Thermal correlation of the spin-½ Kitaev–Heisenberg model on the honeycomb lattice at T = 10

The infinite honeycomb lattice has sites A and B in each cell (x,y). With a bare letter meaning cell 0, the bonds of type 1 are the translates of A–B; those of type 2 are the translates of A–B(−1,0); those of type 3 are the translates of A–B(0,−1). Each site has Pauli matrices X, Y, Z, and H is the sum of 2 XᵢXⱼ − YᵢYⱼ − ZᵢZⱼ over bonds of type 1, −XᵢXⱼ + 2 YᵢYⱼ − ZᵢZⱼ over bonds of type 2 and −XᵢXⱼ − YᵢYⱼ + 2 ZᵢZⱼ over bonds of type 3. Bound ⟨X₁X₂⟩, where spin 1 is on A and spin 2 is on B, in any equilibrium state at temperature T = 10 that has all of H's symmetries.

Bounds are rounded outwards (lower ones down, upper ones up), unless marked "about". Gaps come from the printed numbers.

In equilibrium no local operator a can lower the free energy, which gives the energy–entropy balance ⟨a†[H,a]⟩/T ≥ ⟨a†a⟩ ln(⟨a†a⟩/⟨aa†⟩). The right side is convex, and so at least its tangent (1 + t)⟨a†a⟩ − c⟨aa†⟩ whenever c ≥ eᵗ.

Number the nearby sites 3 = B(−1,0), 4 = B(0,−1), 5 = A(1,0), 6 = A(0,1). Then [H, X₁] = 2iZ₁Y₂ − 2iY₁Z₂ − 4iZ₁Y₃ − 2iY₁Z₃ + 2iZ₁Y₄ + 4iY₁Z₄ and [H, Z₁] = −4iY₁X₂ − 2iX₁Y₂ + 2iY₁X₃ + 4iX₁Y₃ + 2iY₁X₄ − 2iX₁Y₄, and so on. Symmetry, with complex conjugation, reduces the averages needed below to m₁ = ⟨X₁X₂⟩, m₂ = ⟨Z₁Z₂⟩, m₃ = ⟨X₂X₃⟩ and m₄ = ⟨Z₂Z₃⟩. Each inequality is scaled to whole numbers.

For a lower bound:
a = −iY₂ + X₁Z₂ + iY₁ − Z₁X₂ has ⟨a†a⟩ = 4 − 4m₁ − 8m₂, ⟨aa†⟩ = 4 + 4m₁ and ⟨a†[H,a]⟩ = 8 − 40m₁ + 16m₂ + 16m₃ − 16m₄, and with t = 1/2, c = 5/3 gives 11 + 65m₁ + 102m₂ + 12m₃ − 12m₄ ≥ 0.
a = −iY₂ + X₁Z₂ − iY₁ + Z₁X₂ has ⟨a†a⟩ = 4 − 4m₁ + 8m₂, ⟨aa†⟩ = 4 + 4m₁ and ⟨a†[H,a]⟩ = 24 − 56m₁ + 80m₂ − 48m₃ + 16m₄, and with t = 3/2, c = 9/2 gives 13 + 28m₁ − 15m₂ − 6m₃ + 2m₄ ≥ 0.
Added with weights 2, 13, these make 191 + 494m₁ + 9m₂ − 54m₃ + 2m₄ ≥ 0. As no m exceeds 1 in size, m₁ ≥ −128/247, about −0.518.

For an upper bound:
a = −Y₁Y₂ − Z₁Z₂ has ⟨a†a⟩ = 2 − 2m₁, ⟨aa†⟩ = 2 − 2m₁ and ⟨a†[H,a]⟩ = −16m₁ + 24m₂ − 16m₃, and with t = 0, c = 1 gives −2m₁ + 3m₂ − 2m₃ ≥ 0.
a = −iY₂ − X₁Z₂ + iY₁ + Z₁X₂ has ⟨a†a⟩ = 4 + 4m₁, ⟨aa†⟩ = 4 − 4m₁ − 8m₂ and ⟨a†[H,a]⟩ = −8 − 40m₁ + 32m₂ + 16m₃, and with t = 0, c = 1 gives −1 − 15m₁ − 6m₂ + 2m₃ ≥ 0.
a = −iY₂ − X₁Z₂ − iY₁ − Z₁X₂ has ⟨a†a⟩ = 4 + 4m₁, ⟨aa†⟩ = 4 − 4m₁ + 8m₂ and ⟨a†[H,a]⟩ = −24 − 56m₁ + 32m₂ + 16m₃, and with t = −1/4, c = 11/14 gives −79 − 411m₁ + 332m₂ + 56m₃ ≥ 0.
Added with weights 151, 126, 1, these make −205 − 2603m₁ + 29m₂ + 6m₃ ≥ 0. As no m exceeds 1 in size, m₁ ≤ −170/2603, about −0.065.

Imposing this for every a on k connected sites, at 12 equally spaced t up to ±1.1, with stationarity and positive density matrices on k + 1 sites, is a semidefinite program. Gaps are relative to the size of a 14-site cluster's uncertified −0.19.
k | shapes of k sites | unknown averages | m₁ ≥ | m₁ ≤ | gap | time
1 | 1 | 2 | −1.000 | 0.338 | 704% | 0.08 s
2 | 1 | 4 | −0.417 | −0.079 | 178% | 0.1 s
3 | 1 | 41 | −0.297 | −0.118 | 94% | 0.7 s

At k = 3, the range is [−0.578, 0.578] without the balance inequalities, [−0.578, −0.116] with only the negative t, [−0.297, −0.103] with only the positive t, and [−0.301, −0.115] with four t up to ±0.9. Leaving out stationarity changes neither end by as much as 0.001. At other temperatures, with the t spaced to suit, it is [−0.057, −0.044] at T = 40, [−0.128, −0.078] at T = 20, [−0.556, −0.138] at T = 5 and [−0.578, −0.125] at T = 5/2.